A separable force with a repulsive part

(a) An s wave u(r), with u(0) = 0, has the energy ∫u′² − g(∫Au)² + h(∫Bu)², where A = e^(−r), B = e^(−4r), g = 12 and h = 24. Enclose its lowest energy E₀.
(b) As in (a), with h = 200.

Bounds are rounded outwards (lower ones down, upper ones up), and the test's values are rounded towards 1. Gaps and percentages come from the rounded numbers as printed.

(a) Dropping both positive terms, E₀ ≥ −g∫A² = −12(1/2) = −6. To keep the kinetic energy, let [·, ·] be the form of the inverse of κ² − d²/dr², so that [e^(−ar), e^(−br)] = 1/((a + b)(a + κ)(b + κ)). By Cauchy–Schwarz, E₀ ≥ −κ² exactly when g([A, A] − [A, B]²/(1/h + [B, B])) ≤ 1.

Without the repulsion, κ = 3/2 passes, as g[A, A] = 12(2/25) = 24/25 ≤ 1. So E₀ ≥ −9/4.

At κ = 7/5, [A, A] = 25/288, [A, B] = 5/324 and [B, B] = 25/5832. The test gives 12(25/288 − (5/324)²/(67/1458)) ≤ 0.98, so E₀ ≥ −49/25.

At κ = 4/3, [A, A] = 9/98, [A, B] = 9/560 and [B, B] = 9/2048. The test gives 12(9/98 − (9/560)²/(283/6144)) ≥ 1.034, so E₀ < −16/9.

So −1.960 ≤ E₀ ≤ −1.777, a gap of 9.7% of the binding energy. Numerically (uncertified) E₀ ≈ −1.8895. On the same scale the lower bounds −6.000, −2.250 and −1.960 miss it by 218%, 19% and 3.7%, and the upper by 6.0%.

(b) Dropping both positive terms, E₀ ≥ −g∫A² = −12(1/2) = −6.

Without the repulsion, κ = 3/2 passes, as g[A, A] = 12(2/25) = 24/25 ≤ 1. So E₀ ≥ −9/4.

At κ = 11/10, [A, A] = 50/441, [A, B] = 20/1071 and [B, B] = 25/5202. The test gives 12(50/441 − (20/1071)²/(5101/520200)) ≤ 0.934, so E₀ ≥ −121/100.

At κ = 1, [A, A] = 1/8, [A, B] = 1/50 and [B, B] = 1/200. The test gives 12(1/8 − (1/50)²/(1/100)) ≥ 1.02, so E₀ < −1.

So −1.210 ≤ E₀ ≤ −1.000, a gap of 20% of the binding energy. Numerically (uncertified) E₀ ≈ −1.0445. On the same scale the lower bounds −6.000, −2.250 and −1.210 miss it by 474%, 115% and 16%, and the upper by 4.3%.